Weighted clusters for a compass-type model on the frustrated bilayer triangular lattice, K = (−1, −1, −1)

Spins 1/2 with Pauli matrices σ = (X, Y, Z) sit on the infinite frustrated bilayer triangular lattice. Its 2D cell has two sites (A1, A2), and A1(1,0) is A1 shifted by (1,0) cells. Each cell's 13 bonds form three symmetry classes:
class 1, K₁ = −1: x-bonds A1–A1(1,0), A1–A1(0,1), A1–A1(1,−1); y-bonds A2–A2(1,0), A2–A2(0,1), A2–A2(1,−1) (in a layer, making separate nets)
class 2, K₂ = −1: z-bond A1–A2 (rungs, making dimers)
class 3, K₃ = −1: z-bonds A1–A2(1,0), A1–A2(−1,0), A1–A2(0,1), A1–A2(0,−1), A1–A2(1,−1), A1–A2(−1,1) (diagonals between the layers, making a connected net)
H = Σ K σᵞᵢσᵞⱼ counts each bond once. Here γ is the bond's own axis. Bound the ground-state energy per site, e.

Bounds are rounded outwards (lower ones down, upper ones up). Gaps and percentages come from the printed numbers.

Let k₁, k₂, k₃ be the means of ⟨σᵞσᵞ⟩ over each class. Then e = −3k₁ − 0.5 k₂ − 3k₃. A symmetry that permutes the bonds' axes permutes X, Y and Z with them, by a rotation that includes time reversal if the permutation is odd. A site's half of its bonds splits by axis into anticommuting sums, with norms (3, 3.5) at A1. Their squares add, so e ≥ −√(3² + 3.5²) ≥ −4.6098.

Any state bounds e from above. These repeat a unit along the given cell vectors, perhaps with commuting or disjoint gates on top, so that interval arithmetic can evaluate them on the infinite lattice.
optimized unit | repeated by | e ≤
two unentangled spins | (1,0) (0,1) | −3.5 + 10⁻⁶
two spins with 13 commuting gates exp(−iθSᶻSᶻ), one a bond, in local axes | (1,0) (0,1) | −3.6234
one 16-site cluster | (3,−2) (1,2) | −3.5712
one 14-site cluster joined by three 4-site gates | (2,−3) (1,2) | −3.5931

For Anderson's cluster bound, spread one cell's total couplings, −6 for k₁, −1 for k₂ and −6 for k₃, over the matching terms in a cluster, to make an operator W. Averaged over its symmetry copies, ⟨W⟩ = 2e in the ground state, so e ≥ λ/2 for its lowest eigenvalue λ. The weights can be tuned, and other terms added with weights that cancel over equivalent places, since neither changes that average. These are six of 50 clusters tried with tuned weights, each the best trade-off of bound and simplicity in its size range, except III, picked as a weaker contrast:
I, a 5-site simplex: A1, A2, A1(1,0), A2(1,0), A2(0,1)
II, a 6-site simplex with one of its 18 neighbours: A1, A2, A1(1,0), A1(0,1), A2(1,0), A2(0,1), A1(−1,1)
III, A1 with seven of its 13 neighbours: A1, A2, A1(1,0), A1(−1,0), A1(0,1), A1(0,−1), A1(1,−1), A1(−1,1)
IV, A1 with eight of its 13 neighbours: A1, A1(−1,0), A2, A2(−1,0), A1(0,−1), A1(−1,1), A2(0,−1), A2(−1,1), A1(1,0)
V, a tetrahedron with seven of its 16 neighbours: A1, A2, A1(1,0), A2(1,0), A1(−1,0), A1(0,1), A1(1,−1), A2(0,1), A2(1,−1), A2(0,−1), A2(−1,1)
VI, a class-2 bond with its twelve neighbours: A1, A2, A1(1,0), A1(−1,0), A1(0,1), A1(0,−1), A2(1,0), A2(−1,0), A2(0,1), A2(0,−1), A1(1,−1), A1(−1,1), A2(1,−1), A2(−1,1)

The table has certified lower bounds on e, with the number of free weights in brackets. The gap is from a row's best bound to the best trial state's energy, relative to that energy's magnitude, 3.6234.
cluster | sites | bonds by class | equal weights | tuned weights | added pair terms | added four-site terms | gap | seconds
I | 5 | 4+2+4 | −4.1564 | −4.1260 (3) | −3.9764 (11) | −3.9764 (30) | 9.7% | 0.2
II | 7 | 8+3+8 | −3.9246 | −3.9036 (8) | −3.8861 (27) | not run | 7.3% | 0.6
III | 8 | 12+1+6 | −4.1612 | −4.1407 (1) | −4.1052 (5) | −4.0995 (8) | 13% | 0.9
IV | 9 | 11+4+11 | −3.8335 | −3.8072 (14) | −3.7777 (55) | not run | 4.3% | 2
V | 11 | 15+4+17 | −3.8115 | −3.7430 (19) | −3.7258 (85) | not run | 2.8% | 43
VI | 14 | 24+7+24 | −3.7350 | −3.6846 (3) | −3.6824 (8) | not run | 1.6% | 18
On VI, tuned weights close 45% of the gap from −3.7350 and added pair terms 2.0%. The 7 sites of II beat the 8 of III by 0.2134.

Number the sites of VI from 1 to 14. Each row's terms share its weight evenly.
for | terms | equal weight | mean in a ground state of that W | tuned weight
k₁ | 1–3, 1–4, 1–5, 1–6, 1–11, 1–12, 2–7, 2–8, 2–9, 2–10, 2–13, 2–14 | −3 | 0.192 | −5.9
k₁ | 3–5, 3–11, 4–6, 4–12, 5–12, 6–11, 7–9, 7–13, 8–10, 8–14, 9–14, 10–13 | −3 | 0.211 | −0.1
k₂ | 1–2 | −1/7 | 0.871 | −1.6
k₂ | 3–7, 4–8, 5–9, 6–10, 11–13, 12–14 | −6/7 | 0.902 | 0.6
k₃ | 1–7, 1–8, 1–9, 1–10, 1–13, 1–14, 2–3, 2–4, 2–5, 2–6, 2–11, 2–12 | −3 | 0.886 | −6.6
k₃ | 3–9, 3–13, 4–10, 4–14, 5–7, 5–14, 6–8, 6–13, 7–11, 8–12, 9–12, 10–11 | −3 | 0.902 | 0.6
Equal weights let k₁ be 0.192 on 1–3 but 0.211 on the equivalent 3–5. Tuning gives these two terms the weights −0.49 and −0.0083, and both means become 0.188 in a mixture of the tuned W's lowest states. With these rounded weights, interval Cholesky factorization proves W ≥ −7.3692, so e ≥ −3.6846.

That optimum still tells apart operators that the lattice makes equivalent. Added terms equalize the set below, the best of up to four tried, using one of the five further free weights.
added terms | mean beforehand | weight
Z₁Z₃, Z₁Z₅, Z₁Z₁₁, Z₂Z₇, Z₂Z₉, Z₂Z₁₃, Z₁Z₄, Z₁Z₆, Z₂Z₈, Z₂Z₁₀, Z₁Z₁₂, Z₂Z₁₄ | 0.902 | −1.5
Z₄Z₆, Z₄Z₁₂, Z₃Z₅, Z₆Z₁₁, Z₈Z₁₀, Z₈Z₁₄, Z₇Z₉, Z₁₀Z₁₃, Z₃Z₁₁, Z₅Z₁₂, Z₇Z₁₃, Z₉Z₁₄ | 0.908 | 1.5
The six earlier weights are now −5.5, −0.5, −1.1, 0.1, −6.1, 0.1. With this rounding, W ≥ −7.3652, so e ≥ −3.6826, a gain of 0.002. The table's −3.6824 comes from a separate certificate, with all eight free weights tuned to seven decimals.

The best lower bound is the table's entry for VI with added pair terms, whose certificate isn't printed. So −3.6824 ≤ e ≤ −3.6234, which is 0.1234 to 0.1824 below the unentangled state's −3.5. Diagonalizing 16 sites with periods (3,−2) (1,2) gives an uncertified −3.6699.
uncertified mean | optimum of cluster VI | best trial state | difference × coefficient in e
k₁ | 0.1830 | 0.0879 | 0.2853
k₂ | 0.8953 | 0.9599 | −0.0323
k₃ | 0.8952 | 0.9599 | −0.1941
The last column adds up to 0.0589, which differs from cluster VI's gap of 0.0590 owing to rounding.

Retuning cluster V, without added terms, at other values of K₂ gives these bounds, beside its uncertified means:
K₂ | e ≥ | k₁ | k₂ | k₃
−1.75 | −4.0752 | 0.18 | 0.91 | 0.91
−1.5 | −3.9622 | 0.20 | 0.90 | 0.90
−1.25 | −3.8513 | 0.22 | 0.88 | 0.88
−0.75 | −3.6384 | 0.28 | 0.82 | 0.83
−0.5 | −3.5391 | 0.34 | 0.77 | 0.78
0 | −3.3699 | 0.52 | 0.56 | 0.61
Used as a trial state at another K₂, the original ground state has energy e + (0.5 k₂)(K₂ + 1), which can't be below that row's bound. Since e ≤ −3.6234, K₂ = 0 gives k₂ ≥ (−3.3699 + 3.6234)/0.5 ≥ 0.507.